The least nuclear charge that holds six bosons, three of charge −1, one of charge −4 and two of charge −6

In the continuum, bosons of unit mass, three of charge −1, one of charge −4 and two of charge −6, surround a fixed charge Z: H = Σ (pᵢ²/2 − Zqᵢ/rᵢ) + Σ qᵢqⱼ/rᵢⱼ, with qᵢ their charges' magnitudes. Bound Z*, the infimum of the Z at which the bottom E of its spectrum is an eigenvalue.

Bounds are rounded outwards (lower ones down, upper ones up). Gaps come from the printed bounds.

1. Lieb's argument. Let ψ be a normalizable ground state, and take the inner product of (H − E)ψ = 0 with rᵢψ, the weight being cut off far away if need be. The Hamiltonian without particle i is at least E, and the kinetic term is positive, as rp² + p²r > 0 by Hardy's inequality. So Σⱼ qᵢqⱼ⟨rᵢ/rᵢⱼ⟩ < Zqᵢ. Summed over any group, with rᵢ + rⱼ ≥ rᵢⱼ, this gives (Σq)² − Σq² < 2ZΣq. Taking in more and more of the particles:
Charge −6: Z > (12² − 2·36)/24 = 3
Charges −4 and −6: Z > (16² − (16 + 2·36))/32 = 5.25
All particles: Z > (19² − (3 + 16 + 2·36))/38 = 135/19 ≥ 7.10

2. Adding the last particle. Multiply a lowest state of the others by e^(−ζr), whose normalized density has a potential nowhere above ζ. Symmetry needn't be imposed, as the lowest energy is always bosonic. The energy changes by at most ζ²/2 − (Z − 18)ζ for a charge −1, ζ²/2 − 4(Z − 15)ζ for a charge −4 and ζ²/2 − 6(Z − 13)ζ for a charge −6. For Z > 18 each can be negative, so E lies below every threshold, and is an eigenvalue by the HVZ theorem.

Result: 7.10 ≤ Z* ≤ 18. Relative to the charge that makes it neutral, 19, the gaps are 78.9% (charge −6), 67.1% (charges −4 and −6) and 57.4% (all particles).

At Z = 20, the best ζ in step 2 shows that removal costs I ≥ 2²/2 for a charge −1, 20²/2 for a charge −4 and 42²/2 for a charge −6. The Hamiltonian without particle i is then at least E + Iᵢ, and step 1 sharpens to Σ Iᵢ⟨rᵢ⟩ < ZΣq − Σ qᵢqⱼ, over pairs. That gives 6⟨r⟩₁ + 200⟨r⟩₄ + 1764⟨r⟩₆ < 20·19 − 135 = 245, where the subscript is q. So the mean radii are below 40.9, 1.23 and 0.139.

Second case. Bosons of unit mass, three of charge −1, two of charge −4 and three of charge −6, surround a fixed charge Z: H = Σ (pᵢ²/2 − Zqᵢ/rᵢ) + Σ qᵢqⱼ/rᵢⱼ, with qᵢ their charges' magnitudes.

1. Lieb's argument.
Charge −6: Z > (18² − 3·36)/36 = 6
Charges −4 and −6: Z > (26² − (2·16 + 3·36))/52 = 134/13 ≥ 10.30
All particles: Z > (29² − (3 + 2·16 + 3·36))/58 = 349/29 ≥ 12.03

2. Adding the last particle. The energy changes by at most ζ²/2 − (Z − 28)ζ for a charge −1, ζ²/2 − 4(Z − 25)ζ for a charge −4 and ζ²/2 − 6(Z − 23)ζ for a charge −6. For Z > 28 each can be negative, so E lies below every threshold, and is an eigenvalue by the HVZ theorem.

Result: 12.03 ≤ Z* ≤ 28. Relative to the charge that makes it neutral, 29, the gaps are 75.9% (charge −6), 61.0% (charges −4 and −6) and 55.1% (all particles).

At Z = 30, the best ζ in step 2 shows that removal costs I ≥ 2²/2 for a charge −1, 20²/2 for a charge −4 and 42²/2 for a charge −6. That gives 6⟨r⟩₁ + 400⟨r⟩₄ + 2646⟨r⟩₆ < 30·29 − 349 = 521, where the subscript is q. So the mean radii are below 86.9, 1.31 and 0.197.

Third case. Bosons of unit mass, four of charge −1, six of charge −4 and six of charge −6, surround a fixed charge Z: H = Σ (pᵢ²/2 − Zqᵢ/rᵢ) + Σ qᵢqⱼ/rᵢⱼ, with qᵢ their charges' magnitudes.

1. Lieb's argument.
Charge −6: Z > (36² − 6·36)/72 = 15
Charges −4 and −6: Z > (60² − (6·16 + 6·36))/120 = 27.4
All particles: Z > (64² − (4 + 6·16 + 6·36))/128 = 945/32 ≥ 29.53

2. Adding the last particle. The energy changes by at most ζ²/2 − (Z − 63)ζ for a charge −1, ζ²/2 − 4(Z − 60)ζ for a charge −4 and ζ²/2 − 6(Z − 58)ζ for a charge −6. For Z > 63 each can be negative, so E lies below every threshold, and is an eigenvalue by the HVZ theorem.

Result: 29.53 ≤ Z* ≤ 63. Relative to the charge that makes it neutral, 64, the gaps are 75.0% (charge −6), 55.6% (charges −4 and −6) and 52.3% (all particles).

At Z = 65, the best ζ in step 2 shows that removal costs I ≥ 2²/2 for a charge −1, 20²/2 for a charge −4 and 42²/2 for a charge −6. That gives 8⟨r⟩₁ + 1200⟨r⟩₄ + 5292⟨r⟩₆ < 65·64 − 1890 = 2270, where the subscript is q. So the mean radii are below 284, 1.90 and 0.429.

Fourth case. Bosons of unit mass, six of charge −1, two of charge −4 and four of charge −6, surround a fixed charge Z: H = Σ (pᵢ²/2 − Zqᵢ/rᵢ) + Σ qᵢqⱼ/rᵢⱼ, with qᵢ their charges' magnitudes.

1. Lieb's argument.
Charge −6: Z > (24² − 4·36)/48 = 9
Charges −4 and −6: Z > (32² − (2·16 + 4·36))/64 = 13.25
All particles: Z > (38² − (6 + 2·16 + 4·36))/76 = 631/38 ≥ 16.60

2. Adding the last particle. The energy changes by at most ζ²/2 − (Z − 37)ζ for a charge −1, ζ²/2 − 4(Z − 34)ζ for a charge −4 and ζ²/2 − 6(Z − 32)ζ for a charge −6. For Z > 37 each can be negative, so E lies below every threshold, and is an eigenvalue by the HVZ theorem.

Result: 16.60 ≤ Z* ≤ 37. Relative to the charge that makes it neutral, 38, the gaps are 73.7% (charge −6), 62.5% (charges −4 and −6) and 53.7% (all particles).

At Z = 39, the best ζ in step 2 shows that removal costs I ≥ 2²/2 for a charge −1, 20²/2 for a charge −4 and 42²/2 for a charge −6. That gives 12⟨r⟩₁ + 400⟨r⟩₄ + 3528⟨r⟩₆ < 39·38 − 631 = 851, where the subscript is q. So the mean radii are below 71.0, 2.13 and 0.242.